A ground-state mean from energy bounds: the transverse-field Ising model on an open chain of four sites

Each site has a spin ½ with Pauli matrices X, Y, Z, and a string is a product of these. Enclose ⟨O⟩ in any ground state, for
  (a) H = 4Z₁Z₂ + Z₂Z₃ + 4Z₃Z₄ − 3X₁ − 2X₂ − 2X₃ − 3X₄
    O = X₁ + X₂ + X₃ + X₄
  (b) H = −Z₁Z₂ − 2Z₂Z₃ − 2Z₃Z₄ − X₁ − 2X₂ − X₃ − X₄
    O = X₂
  (c) H = −Z₁Z₂ − 2Z₂Z₃ − Z₃Z₄ − 2X₁ − 2X₂ − 2X₃ − 2X₄
    O = X₁ + X₂ + X₃ + X₄

Bounds are rounded outwards (lower ones down, upper ones up). Percentages come from the rounded numbers as printed.

(a) For an upper bound, take these blocks side by side (unnormalized, with Z = 1 on ↑):
  |↑↑⟩ + 2|↑↓⟩ + 2|↓↑⟩ + |↓↓⟩ on sites 1 and 2, with ⟨X₁⟩ = ⟨X₂⟩ = 4/5, ⟨Z₂⟩ = 0, ⟨Z₁Z₂⟩ = −3/5
  |↑↑⟩ + 2|↑↓⟩ + 2|↓↑⟩ + |↓↓⟩ on sites 3 and 4, with ⟨X₃⟩ = ⟨X₄⟩ = 4/5, ⟨Z₃⟩ = 0, ⟨Z₃Z₄⟩ = −3/5
A term's mean is the product of its parts' means in the blocks. This gives ⟨H⟩ = 4·(−3/5) + 4·(−3/5) − 3·(4/5) − 2·(4/5) − 2·(4/5) − 3·(4/5) = −64/5 = −12.8.

If K = H + λO has ⟨K⟩ ≥ L in every state, then in a ground state λ⟨O⟩ is at least L minus the trial energy.

For λ = 1, K = 4Z₁Z₂ + Z₂Z₃ + 4Z₃Z₄ − 2X₁ − X₂ − X₃ − 2X₄. On any set of mutually anticommuting strings P, Σ⟨P⟩² ≤ 1, because the operator Σ⟨P⟩P has the mean Σ⟨P⟩² and squares to that same number. These inequalities can be added with weights. The weighted sets
  6 × {Z₁Z₂, X₁}
  2 × {Z₁Z₂, X₂}
  1 × {Z₂Z₃, X₂}
  1 × {Z₂Z₃, X₃}
  2 × {Z₃Z₄, X₃}
  6 × {Z₃Z₄, X₄}
add up to 8⟨Z₁Z₂⟩² + 2⟨Z₂Z₃⟩² + 8⟨Z₃Z₄⟩² + 6⟨X₁⟩² + 3⟨X₂⟩² + 3⟨X₃⟩² + 6⟨X₄⟩² ≤ 18. By Cauchy–Schwarz, with each squared coupling divided by its coefficient in that sum,
  ⟨K⟩² ≤ 18·(16/8 + 1/2 + 16/8 + 4/6 + 1/3 + 1/3 + 4/6) = 117,
so ⟨O⟩ ≥ (−√117 + 12.8) ≥ 1.983.

For λ = −3, K = 4Z₁Z₂ + Z₂Z₃ + 4Z₃Z₄ − 6X₁ − 5X₂ − 5X₃ − 6X₄. The weighted sets
  5 × {Z₁Z₂, X₁}
  3 × {Z₁Z₂, X₂}
  1 × {Z₂Z₃, X₂}
  1 × {Z₂Z₃, X₃}
  3 × {Z₃Z₄, X₃}
  5 × {Z₃Z₄, X₄}
add up to 8⟨Z₁Z₂⟩² + 2⟨Z₂Z₃⟩² + 8⟨Z₃Z₄⟩² + 5⟨X₁⟩² + 4⟨X₂⟩² + 4⟨X₃⟩² + 5⟨X₄⟩² ≤ 18. By Cauchy–Schwarz,
  ⟨K⟩² ≤ 18·(16/8 + 1/2 + 16/8 + 36/5 + 25/4 + 25/4 + 36/5) = 2826/5,
so ⟨O⟩ ≤ (√(2826/5) − 12.8)/3 ≤ 3.658.

Hence 1.983 ≤ ⟨O⟩ ≤ 3.658, which is 21% of [−4, 4]. Numerically (uncertified) ⟨O⟩ ≈ 2.998.

(b) For an upper bound, start from the state with X₁ = X₂ = X₃ = X₄ = 1. With c = cos θ and s = sin θ, U = exp(iθG/2) has U†PU = cP + i·sPG if P anticommutes with G. Apply U in turn for
  G = Z₃Y₄, c₁ = 21/29, s₁ = 20/29
  G = Y₂Z₃, c₂ = 4/5, s₂ = 3/5
  G = Y₁Z₂, c₃ = 12/13, s₃ = 5/13
Only products of the fixed strings have nonzero means in the starting state, so ⟨Z₁Z₂⟩ = s₃ = 5/13, ⟨Z₂Z₃⟩ = s₂ = 3/5, ⟨Z₃Z₄⟩ = s₁ = 20/29, ⟨X₁⟩ = c₃ = 12/13, ⟨X₂⟩ = c₂c₃ = 48/65, ⟨X₃⟩ = c₁c₂ = 84/145, ⟨X₄⟩ = c₁ = 21/29. This gives ⟨H⟩ = −5/13 − 2·(3/5) − 2·(20/29) − 12/13 − 2·(48/65) − 84/145 − 21/29 ≤ −6.6673.

For λ = 2, K = −Z₁Z₂ − 2Z₂Z₃ − 2Z₃Z₄ − X₁ − X₃ − X₄. The weighted sets
  2 × {Z₁Z₂, X₁}
  3 × {Z₂Z₃, X₃}
  3 × {Z₃Z₄, X₄}
add up to 2⟨Z₁Z₂⟩² + 3⟨Z₂Z₃⟩² + 3⟨Z₃Z₄⟩² + 2⟨X₁⟩² + 3⟨X₃⟩² + 3⟨X₄⟩² ≤ 8. By Cauchy–Schwarz,
  ⟨K⟩² ≤ 8·(1/2 + 4/3 + 4/3 + 1/2 + 1/3 + 1/3) = 104/3,
so ⟨O⟩ ≥ (−√(104/3) + 6.6673)/2 ≥ 0.389.

For λ = −4, K = −Z₁Z₂ − 2Z₂Z₃ − 2Z₃Z₄ − X₁ − 6X₂ − X₃ − X₄. The weighted sets
  2 × {Z₁Z₂, X₁}
  3 × {Z₁Z₂, X₂}
  10 × {Z₂Z₃, X₂}
  3 × {Z₃Z₄, X₃}
  3 × {Z₃Z₄, X₄}
add up to 5⟨Z₁Z₂⟩² + 10⟨Z₂Z₃⟩² + 6⟨Z₃Z₄⟩² + 2⟨X₁⟩² + 13⟨X₂⟩² + 3⟨X₃⟩² + 3⟨X₄⟩² ≤ 21. By Cauchy–Schwarz,
  ⟨K⟩² ≤ 21·(1/5 + 4/10 + 4/6 + 1/2 + 36/13 + 1/3 + 1/3) = 14203/130,
so ⟨O⟩ ≤ (√(14203/130) − 6.6673)/4 ≤ 0.947.

Hence 0.389 ≤ ⟨O⟩ ≤ 0.947, which is 28% of [−1, 1]. Numerically ⟨O⟩ ≈ 0.713.

(c) For an upper bound, start from the state with X₁ = X₂ = X₃ = X₄ = 1. Apply U in turn for
  G = Y₂Z₃, c₁ = 15/17, s₁ = 8/17
  G = Z₃Y₄, c₂ = 24/25, s₂ = 7/25
  G = Y₁Z₂, c₃ = 24/25, s₃ = 7/25
Then ⟨Z₁Z₂⟩ = s₃ = 7/25, ⟨Z₂Z₃⟩ = s₁ = 8/17, ⟨Z₃Z₄⟩ = s₂ = 7/25, ⟨X₁⟩ = c₃ = 24/25, ⟨X₂⟩ = c₁c₃ = 72/85, ⟨X₃⟩ = c₁c₂ = 72/85, ⟨X₄⟩ = c₂ = 24/25. This gives ⟨H⟩ = −7/25 − 2·(8/17) − 7/25 − 2·(24/25) − 2·(72/85) − 2·(72/85) − 2·(24/25) = −742/85 ≤ −8.7294.

For λ = 1, K = −Z₁Z₂ − 2Z₂Z₃ − Z₃Z₄ − X₁ − X₂ − X₃ − X₄. The weighted sets
  1 × {Z₁Z₂, X₁}
  1 × {Z₂Z₃, X₂}
  1 × {Z₂Z₃, X₃}
  1 × {Z₃Z₄, X₄}
add up to ⟨Z₁Z₂⟩² + 2⟨Z₂Z₃⟩² + ⟨Z₃Z₄⟩² + ⟨X₁⟩² + ⟨X₂⟩² + ⟨X₃⟩² + ⟨X₄⟩² ≤ 4. By Cauchy–Schwarz,
  ⟨K⟩² ≤ 4·(1 + 4/2 + 1 + 1 + 1 + 1 + 1) = 32,
so ⟨O⟩ ≥ (−√32 + 8.7294) ≥ 3.072.

For λ = −2, K = −Z₁Z₂ − 2Z₂Z₃ − Z₃Z₄ − 4X₁ − 4X₂ − 4X₃ − 4X₄. The weighted sets
  1 × {Z₁Z₂, X₁}
  1 × {Z₂Z₃, X₂}
  1 × {Z₂Z₃, X₃}
  1 × {Z₃Z₄, X₄}
add up to ⟨Z₁Z₂⟩² + 2⟨Z₂Z₃⟩² + ⟨Z₃Z₄⟩² + ⟨X₁⟩² + ⟨X₂⟩² + ⟨X₃⟩² + ⟨X₄⟩² ≤ 4. By Cauchy–Schwarz,
  ⟨K⟩² ≤ 4·(1 + 4/2 + 1 + 16 + 16 + 16 + 16) = 272,
so ⟨O⟩ ≤ (√272 − 8.7294)/2 ≤ 3.882.

Hence 3.072 ≤ ⟨O⟩ ≤ 3.882, which is 10% of [−4, 4]. Numerically ⟨O⟩ ≈ 3.635.